Barta and Temple with polynomials for a linear potential in a ball

(a) A particle in the unit ball, with ψ = 0 on the boundary, has H = −∇² + V with V = −2r (ħ²/2m = 1). E₀ is its lowest energy with angular momentum ℓ = 1. Enclose E₀.
(b) As in (a), with V = −12r.
(c) As in (a), with V = −20r.

Bounds are rounded outwards (lower ones down, upper ones up), the second level without V is rounded down, and energy variances are rounded up. Gaps and percentages come from the rounded numbers as printed.

(a) Writing ψ = rYf(r), with Y a spherical harmonic, makes f a radial function in 5 dimensions, with ∇²f = f″ + 4f′/r and weight r⁴.

If f > 0 inside, Barta's inequality gives E₀ ≥ inf U, where U = Hf/f.

For f = (1 − r)(1 − r/2) = 1 − 3r/2 + r²/2, Hf = 6/r − 5 − 2r + 3r² − r³, and
  r(2 − r)(1 − r)(U − 49/3) = 12 − 128r/3 + 45r² − 31r³/3 − 2r⁴ = (r − 2/3)²[(1 − r)(15 + 2r) + 10] + (32/9)(r − 1/2)² ≥ 0
so E₀ ≥ 49/3 > 16.333.

For f = (1 − r)(1 − r²/2) = 1 − r − r²/2 + r³/2, Hf = 4/r + 5 − 11r + 2r² + r³ − r⁴, and
  r(2 − r²)(U − 107/6) = 8 − 53r/3 − 4r² + 107r³/6 + 2r⁴ = (r − 2/3)²(19/8 + 41r/2 + 2r²) + (1445/72)(r − 10/17)² ≥ 0
so E₀ ≥ 107/6 > 17.833.

Without V the second level of this sector is j² > 59, with j the second zero of the Bessel function of order 3/2. As
  V + 2 = 2 − 2r = 2(1 − r) ≥ 0
H's second level is E₁ ≥ 59 − 2 = 57 = ρ. If E₁ ≥ ρ, then (H − E₀)(H − ρ) ≥ 0, so a state of mean energy η < ρ and variance σ² gives Temple's bounds η − σ²/(ρ − η) ≤ E₀ ≤ η.

For f = 1 − r/3 − 5r²/3 + r³, (H − 19)f = 4/(3r) − 7/3 − 41r/3 + 97r²/3 − 47r³/3 − 2r⁴. Averaging over the normalized measure, ⟨rⁿ⟩ = 5/(n + 5). Then
  ‖f‖² = ⟨1 − 2r/3 − 29r²/9 + 28r³/9 + 19r⁴/9 − 10r⁵/3 + r⁶⟩ = 1 − 5/9 − 145/63 + 35/18 + 95/81 − 5/3 + 5/11 = 599/12474
  (f, (H − 19)f) = ⟨4/(3r) − 25/9 − 136r/9 + 379r²/9 − 6r³ − 193r⁴/3 + 532r⁵/9 − 37r⁶/3 − 2r⁷⟩ = 5/3 − 25/9 − 340/27 + 1895/63 − 15/4 − 965/27 + 266/9 − 185/33 − 5/6 = 1/924
  ‖(H − 19)f‖² = ⟨16/(9r²) − 56/(9r) − 31 + 150r − 53r²/9 − 816r³ + 1483r⁴ − 8626r⁵/9 + 1045r⁶/9 + 188r⁷/3 + 4r⁸⟩ = 80/27 − 70/9 − 31 + 125 − 265/63 − 510 + 7415/9 − 4313/9 + 475/9 + 235/9 + 20/13 = 179/2457
so η = 19 + (1/924)/(599/12474) = 22789/1198 and σ² = (179/2457)/(599/12474) − (27/1198)² < 1.52. Thus E₀ ≥ 22789/1198 − 1.52/(57 − 22789/1198) > 18.982.

So 18.982 ≤ E₀ ≤ 19.023, a gap of 0.20% of the kinetic energy (20.2). Numerically (uncertified) E₀ ≈ 19.0049. On the same scale the lower bounds 16.333, 17.833 and 18.982 miss it by 13%, 5.8% and 0.11%, and the upper by 0.090%.

(b) For f = (1 − r)(1 − r/2) = 1 − 3r/2 + r²/2, Hf = 6/r − 5 − 12r + 18r² − 6r³, and
  r(2 − r)(1 − r)(U − 29/3) = 12 − 88r/3 + 5r² + 79r³/3 − 12r⁴ = (r − 2/3)²[(1 − r)(5/3 + 12r) + 130/9] + 8(r − 7/9)² ≥ 0
so E₀ ≥ 29/3 > 9.66.

For f = (1 − r)(1 + r − 5r²/4) = 1 − 9r²/4 + 5r³/4, Hf = 45/2 − 69r/2 + 27r³ − 15r⁴, and
  (4 + 4r − 5r²)(U − 293/24) = 247/6 − 581r/6 + 313r²/24 + 60r³ = (r − 2/3)²(741/8 + 60r) + 5r²/12 ≥ 0
so E₀ ≥ 293/24 > 12.20.

As
  V + 12 = 12 − 12r = 12(1 − r) ≥ 0
H's second level is E₁ ≥ 59 − 12 = 47 = ρ.

For f = 1 − 3r/2 + r²/2, (H − 13)f = 6/r − 18 + 15r/2 + 23r²/2 − 6r³. Averaging over the normalized measure, ⟨rⁿ⟩ = 5/(n + 5). Then
  ‖f‖² = ⟨1 − 3r + 13r²/4 − 3r³/2 + r⁴/4⟩ = 1 − 5/2 + 65/28 − 15/16 + 5/36 = 23/1008
  (f, (H − 13)f) = ⟨6/r − 27 + 75r/2 − 35r²/4 − 39r³/2 + 59r⁴/4 − 3r⁵⟩ = 15/2 − 27 + 125/4 − 25/4 − 195/16 + 295/36 − 3/2 = 1/144
  ‖(H − 13)f‖² = ⟨36/r² − 216/r + 414 − 132r − 1719r²/4 + 777r³/2 + 169r⁴/4 − 138r⁵ + 36r⁶⟩ = 60 − 270 + 414 − 110 − 8595/28 + 3885/16 + 845/36 − 69 + 180/11 = 7585/11088
so η = 13 + (1/144)/(23/1008) = 306/23 and σ² = (7585/11088)/(23/1008) − (7/23)² < 29.9. Thus E₀ ≥ 306/23 − 29.9/(47 − 306/23) > 12.41.

So 12.41 ≤ E₀ ≤ 13.31, a gap of 4.4% of the kinetic energy (20.3). Numerically (uncertified) E₀ ≈ 13.003. On the same scale the lower bounds 9.66, 12.20 and 12.41 miss it by 16%, 4.0% and 2.9%, and the upper by 1.5%.

(c) For f = (1 − r)(1 − r/2) = 1 − 3r/2 + r²/2, Hf = 6/r − 5 − 20r + 30r² − 10r³, and
  r(2 − r)(1 − r)(U − 4) = 12 − 18r − 28r² + 56r³ − 20r⁴ = (r − 3/4)²[r(26 − 20r) + 77/4] + 3(r − 5/8)² ≥ 0
so E₀ ≥ 4.

For f = (1 − r)(1 + r − r²) = 1 − 2r² + r³, Hf = 20 − 38r + 40r³ − 20r⁴, and
  (1 − r)(1 + r − r²)(U − 44/7) = 96/7 − 38r + 88r²/7 + 236r³/7 − 20r⁴ = (r − 2/3)²[(1 − r)(272/21 + 20r) + 376/21] + 2r/189 ≥ 0
so E₀ ≥ 44/7 > 6.2857.

As
  V + 20 = 20 − 20r = 20(1 − r) ≥ 0
H's second level is E₁ ≥ 59 − 20 = 39 = ρ.

For f = 1 + r − 4r² + 2r³, (H − 8)f = −4/r + 32 − 64r + 12r² + 64r³ − 40r⁴. Averaging over the normalized measure, ⟨rⁿ⟩ = 5/(n + 5). Then
  ‖f‖² = ⟨1 + 2r − 7r² − 4r³ + 20r⁴ − 16r⁵ + 4r⁶⟩ = 1 + 5/3 − 5 − 5/2 + 100/9 − 8 + 20/11 = 19/198
  (f, (H − 8)f) = ⟨−4/r + 28 − 16r − 188r² + 396r³ − 152r⁴ − 272r⁵ + 288r⁶ − 80r⁷⟩ = −5 + 28 − 40/3 − 940/7 + 495/2 − 760/9 − 136 + 1440/11 − 100/3 = 17/1386
  ‖(H − 8)f‖² = ⟨16/r² − 256/r + 1536 − 4192r + 4352r² + 2880r³ − 10608r⁴ + 6656r⁵ + 3136r⁶ − 5120r⁷ + 1600r⁸⟩ = 80/3 − 320 + 1536 − 10480/3 + 21760/7 + 1800 − 17680/3 + 3328 + 15680/11 − 6400/3 + 8000/13 = 232/3003
so η = 8 + (17/1386)/(19/198) = 1081/133 and σ² = (232/3003)/(19/198) − (17/133)² < 0.789. Thus E₀ ≥ 1081/133 − 0.789/(39 − 1081/133) > 8.1022.

So 8.1022 ≤ E₀ ≤ 8.1279, a gap of 0.13% of the kinetic energy (20.4). Numerically (uncertified) E₀ ≈ 8.11651. On the same scale the lower bounds 4.0000, 6.2857 and 8.1022 miss it by 20%, 9.0% and 0.070%, and the upper by 0.056%.